Lowest energy at 1 flux quantum per cell in a rectangular lattice with plane group p2mg

A spinless charge in the infinite plane has H = (−i∇ − A)² + V, with

V = 0.1 C₁ + 0.2 C₂
C₁ = cos y
C₂ = sin x sin y

The coordinates are the phases bᵢ·r of the cell's reciprocal basis, so ∇² = ∂x² + 0.5∂y², with energies in units of ħ²b₁²/2m. Reciprocal vectors G = (h, j) have integer entries, and |G|² = h² + 0.5j². Lengths are in units of 1/b₁. The field B = curl A is uniform, and B times the cell's area is 2π × 1. Bound the bottom E₀ of the spectrum.

Bounds are rounded outwards (lower ones down, upper ones up) unless marked ≈, and the factors exp(−X/2) and √(1 − exp(−X)) below are rounded up. Percentages come from the printed numbers.

The cell's area is 4π²/√0.5, so B ≈ 0.1125395, and without V the Landau levels are (2n + 1)B. Term by term V ≥ −(0.1×1 + 0.2×1) = −0.3, and subdividing the cell proves V ≥ v = −0.224. Hence E₀ ≥ B + v ≥ −0.1115. By the diamagnetic inequality, E₀ is also at least its value with no field, which plane waves put above −0.0164. To mix the two, let K = (−i∇ − A)² ≥ B and write H = 0.7K + (0.3K + V). The bracket is at least the bottom of −0.3∇² + V, which plane waves put above −0.0472. So E₀ ≥ 0.7B − 0.0472 ≥ 0.0315, better than either.

Let P project on the lowest Landau level. It turns a wave exp(iG·r) into exp(−X/2) times a unitary, with X = |G|²/2B. These are the waves of V and V²:

wave | G² | sum of coefficients' sizes ≤ | X | exp(−X/2) ≤
C₁ | 0.5 | 1 | 2.22 | 0.330
C₂ | 1.5 | 1 | 6.66 | 0.036
C₃ = cos 2y | 2 | 1 | 8.89 | 0.012
C₄ = sin x sin 2y | 3 | 1 | 13.3 | 0.002
C₅ = cos 2x | 4 | 1 | 17.8 | 0.001
C₆ = cos 2x cos 2y | 6 | 1 | 26.7 | 0.001

So ‖PVP‖ ≤ 0.1×0.33 + 0.2×0.036 = 0.0402. Each wave leaks out of the level with amplitude √(1 − exp(−X)), so the squared coupling to higher levels is at most (0.1×0.945 + 0.2×1)² ≤ 0.0868. It's also at most ‖PV²P‖, and
V² = 0.015 − 0.005 C₃ + 0.02 C₄ − 0.01 C₅ + 0.01 C₆
makes that at most 0.015 + 0.005×0.012 + 0.02×0.002 + 0.01×0.001 + 0.01×0.001 ≤ 0.0152. The two blocks of H are at least B − 0.0402 ≥ 0.07233 and 3B + v ≥ 0.11361. The 2×2 matrix with that diagonal and squared coupling 0.0152 gives E₀ ≥ −0.0321, which is no improvement. From above, the level's Gaussian state damps each wave by exp(−X). Centred at (0, 1)π, where C₁ ≈ −1.00 and C₂ ≈ 0, it gives E₀ ≤ 0.1017.

The unitaries for (1, 0) and (0, 1) commute up to exp(±2πi × 1), so they reduce to plain phases exp(iθ₁) and exp(iθ₂). Now let P keep N levels. At each θ, Ritz's method gives an upper bound. Any E < (2N + 1)B + v is a lower one if no eigenvalue falls below it on subtracting [PV²P − (PVP)²]/[(2N + 1)B + v − E] (Schur). The best state's energy is stationary in θ, so a grid of half-spacing δ misses it by at most ½Σ|V(G)|(|h| + |j|)²δ² ≈ 0.450δ², an allowance that the lower bounds include.

N | (2N + 1)B + v | E₀ ≥ | E₀ ≤ | width/(B − E₀) | allowance for θ | time
1 | 0.11 | −0.0241 | 0.0789 | 219% | 0.0015 | 0.6 s
2 | 0.34 | 0.0334 | 0.0789 | 97% | 0.00017 | 1.3 s
4 | 0.79 | 0.0572 | 0.0704 | 28% | 0.0015 | 0.4 s
8 | 1.69 | 0.0647 | 0.0668 | 4.5% | 0.00017 | 1.3 s
32 | 7.09 | 0.06522 | 0.06540 | 0.38% | 0.00017 | 2.6 s

So 0.06522 ≤ E₀ ≤ 0.06540, and the lattice lowers the energy by between 0.04713 and 0.04732. The table's percentages take B − E₀ as 0.04713. The lowest level's upper bound alone finds 71% of the proved 0.04713. At other fields:

flux quanta | B | E₀ | B − E₀
0 | 0 | [−0.0164, −0.0163] | [0.0163, 0.0164]
1 | 0.1125395 | [0.06522, 0.06540] | [0.04713, 0.04732]
2 | 0.22508 | [0.1501, 0.1502] | [0.0748, 0.0750]